Weighted cluster bounds for the Hubbard model on a two-dimensional net with triangles and two sites per cell at n = 1

Spin-½ electrons move on an infinite two-dimensional lattice with sites A and B in each cell. Each cell's bonds, with the far end's cell offset in brackets, are of three types:
  α: A–B
  β: A–A(1,0), B–B(1,1)
  γ: B–A(1,0), A–B(1,1)
Each site has five bonds.

  H = −Σ_bonds t T_ij + Σ_sites U d_i,

with T_ij = Σ_σ (c†_iσ c_jσ + h.c.), n_i = n_i↑ + n_i↓ and d_i = n_i↑ n_i↓. Here t = 1 and U = 1. There is n = 1 electron per site, and e is the ground-state energy per site. How well do clusters of 2 to 8 sites, and stars, bound e from below?

Bounds are rounded outwards (lower ones down, upper ones up), and levels are rounded down unless marked “about”. Unless stated otherwise, gaps and percentages come from the printed numbers.

Single bonds. Sharing each site's terms equally among its bonds writes H as a sum of two-site operators h.
  α, 1 per cell: h = −T_12 + 0.2(d_1 + d_2). With N = 0 to 4 electrons the lowest levels are 0, −1, 0.1 − 0.1√401 ≥ −1.9025, −0.8 and 0.4.
  β, 2 per cell: the same h as α.
  γ, 2 per cell: the same h as α.
The minima add, so e ≥ [−1.9025 + 2 × (−1.9025) + 2 × (−1.9025)]/2 ≥ −4.7563.

Stars. Give each site its own terms, with μ = 0.5, and half of each of its bonds. Its neighbours then enter through a single orbital 2, with hopping ½√(Σt²).
  Σt² = 5 × 1², so h = −√1.25 T_12 + d_1 − 0.5 n_1, with lowest levels 0, −0.25 − 0.25√21 ≥ −1.3957, −2.5, −0.25 − 0.25√21 ≥ −1.3957 and 0 for N = 0 to 4.
So e ≥ [2 × (−2.5000) + 0.5 × 2]/2 = −2.0000.

Upper bounds come from trial states. Uncorrelated sites, filled at random so as to minimize just the on-site terms, have energy 0. A Hartree–Fock state with no appreciable local spins and about equal densities on all sites gives e ≤ −1.6412. Separate strips holding 4/5 of the bonds, in matrix-product states of bond dimension 50, give e ≤ −1.4490. A gap is the distance from a lower bound to −1.6412, relative to the energy 1.6412 gained over the uncorrelated sites.

Anderson's clusters. Averaging a ground state over the lattice's symmetries keeps its energy and gives equivalent terms equal means. All sites are equivalent. So if a cluster operator h has the same total coefficient, for each type of term, as one cell of H − μ Σ n_i, then 2e − 2μ = ⟨h⟩, which is at least the lowest level λ of h over all sectors of particle number and Sᶻ. Each bound has its own best μ, and a cluster's means refer to a mixture of the lowest states of h with the right density. The table gives the lower bound on e when each total is shared equally, and when the shares are optimized. Sites are named by position, so B10 is site B of cell (1,0).
row | sites | shape | bonds | largest sector | equal weights | optimized | gap | seconds
(a) | A00 B00 A10 | triangle | 1α 1β 1γ | 9 | −2.6667 | −2.5895 | 58% | <0.1
(b) | A00 B00 A10 B11 | two triangles | 1α 2β 2γ | 36 | −2.2844 | −2.0153 | 23% | <0.1
(c) | A00 B00 A10 B11 A21 | two triangles, one dangling site | 1α 2β 3γ | 100 | −2.4000 | −2.0153 | 23% | 0.3
(d) | A00 A11 B11 A21 B22 | two triangles, one dangling site | 1α 2β 3γ | 100 | −2.3253 | −2.0152 | 23% | 0.3
(e) | A00 B00 A10 B11 A21 B21 | two triangles, two 5-rings | 2α 2β 4γ | 400 | −2.6042 | −2.0151 | 23% | 0.5
(f) | A00 B00 A10 B10 A20 B21 | three triangles | 2α 3β 3γ | 400 | −2.2682 | −1.9990 | 22% | 2
(g) | A00 B00 A10 B10 B11 A21 B21 | three triangles, two 5-rings | 3α 3β 4γ | 1225 | −2.3186 | −1.9840 | 21% | 4
(h) | A00 B00 B01 A11 B11 A21 B22 | three triangles, one dangling site | 2α 3β 4γ | 1225 | −2.2581 | −1.9600 | 19% | 7
(i) | A00 B00 A10 B10 A11 B11 A21 B21 | four triangles, two 5-rings | 4α 4β 4γ | 4900 | −2.1653 | −1.9749 | 20% | 10
(j) | A00 B00 A01 B01 A11 B11 A21 B22 | four triangles | 3α 4β 4γ | 4900 | −2.1992 | −1.8978 | 16% | 29
With equal weights (c), (d), (e) and (g) each lose to some smaller cluster. Optimized, (b) with 4 sites beats every equal-weight row. At equal size, optimized (h) beats (g) and (j) beats (i) despite having fewer bonds.

Number the sites as listed, from 1. Row (a) has bonds α 12, β 13, γ 23. Its optimized weights, at μ = 2.5, round to
  h = −T_12 − 2 T_13 − 2 T_23 + 2 d_3 − n_1 − n_2 − 3 n_3.
With 0, 1, 2, … electrons the lowest levels are about 0.00, −5.37, −10.179, −10.179, −10.179, −9.37, −8.00. The proved minimum gives e ≥ [−10.1790 + 2.5 × 2]/2 = −2.5895.

Row (b) has bonds α 12, β 13 24, γ 14 23. Its optimized weights, at μ = 1.44, round to
  h = −T_12 − 2(T_13 + T_24)/2 − 2(T_14 + T_23)/2 + 1.45(d_1 + d_2)/2 + 0.55(d_3 + d_4)/2 − 2.52(n_1 + n_2)/2 − 0.36(n_3 + n_4)/2.
The levels are about 0.00, −3.47, −6.76, −6.903, −6.911, −6.909, −6.55, −5.20, −3.76. The proved minimum gives e ≥ [−6.9113 + 1.44 × 2]/2 ≥ −2.0157. A separate certificate, not shown, has less rounded coefficients, and its own minimum over all particle numbers gives −2.0153.

Row (e) has bonds α 12 56, β 13 24, γ 14 23 36 45. Its optimized weights, at μ = 1.44, round to
  h = −T_12 − 2(T_13 + T_24)/2 − 1.99(T_14 + T_23)/2 − 0.01(T_36 + T_45)/2 + 1.42(d_1 + d_2)/2 + 0.58(d_3 + d_4)/2 − 2.51(n_1 + n_2)/2 − 0.37(n_3 + n_4)/2.
The levels are about 0.00, −3.47, −6.75, −6.896, −6.910, −6.910, −6.910, −6.910, −6.910, −6.897, −6.54, −5.20, −3.76. The proved minimum gives e ≥ [−6.9104 + 1.44 × 2]/2 = −2.0152. A separate certificate with less rounded coefficients gives −2.0151.

Row (f) has bonds α 12 34, β 13 35 46, γ 23 36 45. In its certificate, at μ = 0.68, h is the sum over rows of the coefficient times the average of the operators.
operators | equal share | mean at equal shares (uncertified) | optimized coefficient, rounded
T_ij on α bonds, total −1:
  T_12 | 1/2 | 1.54 | 0.1
  T_34 | 1/2 | 0.79 | −1.1
T_ij on β bonds, total −2:
  T_13 | 1/3 | 1.04 | −0.62
  T_35 | 1/3 | 0.71 | −1
  T_46 | 1/3 | 1.17 | −0.38
T_ij on γ bonds, total −2:
  T_23 | 1/3 | 1.04 | −0.62
  T_36 | 1/3 | 0.71 | −1
  T_45 | 1/3 | 1.17 | −0.38
d_i, total 2:
  d_1 | 1/6 | 0.13 | 0
  d_2 | 1/6 | 0.13 | 0
  d_3 | 1/6 | 0.14 | 1.5
  d_4 | 1/6 | 0.16 | 0.39
  d_5 | 1/6 | 0.49 | 0.05
  d_6 | 1/6 | 0.49 | 0.06
n_i, total −1.36:
  n_1 | 1/6 | 0.77 | 0.1
  n_2 | 1/6 | 0.77 | 0.1
  n_3 | 1/6 | 0.77 | −1.02
  n_4 | 1/6 | 0.83 | −0.47
  n_5 | 1/6 | 1.43 | −0.03
  n_6 | 1/6 | 1.43 | −0.04
The levels are about 0.00, −2.83, −5.28, −5.322, −5.350, −5.358, −5.358, −5.358, −5.358, −4.98, −4.50, −2.83, −0.72. The proved minimum gives e ≥ [−5.3581 + 0.68 × 2]/2 ≥ −1.9991. A separate certificate with less rounded coefficients gives −1.9990. Equal weights let ⟨T_12⟩ exceed ⟨T_34⟩ by 0.75, and the optimum brings both to about 0.88.

Reweighting (f) gains 0.2692, or 43% of its gap at equal weights. By the unrounded bounds of separate runs, reweighting only T_ij gives 88% of that gain, only n_i gives 70% and only d_i gives 57%. Reweighting all but T_ij gives 74%, all but n_i gives 91% and all but d_i gives 96%.

The gap 0.3578 of (f) splits among the terms of H by the difference of their uncertified means:
term | coefficient per site | mean in the bound | in the best trial state | part of the gap
T_ij on α bonds | −0.5 | 0.8833 | 0.8167 | 0.033
T_ij on β bonds | −1 | 0.8913 | 0.5308 | 0.361
T_ij on γ bonds | −1 | 0.8914 | 0.9521 | −0.061
d_i | 1 | 0.2253 | 0.2500 | 0.025

Result: −1.8978 ≤ e ≤ −1.6412, a gap of 16%. The lower bound comes from row (j), by a separate certificate that is not shown.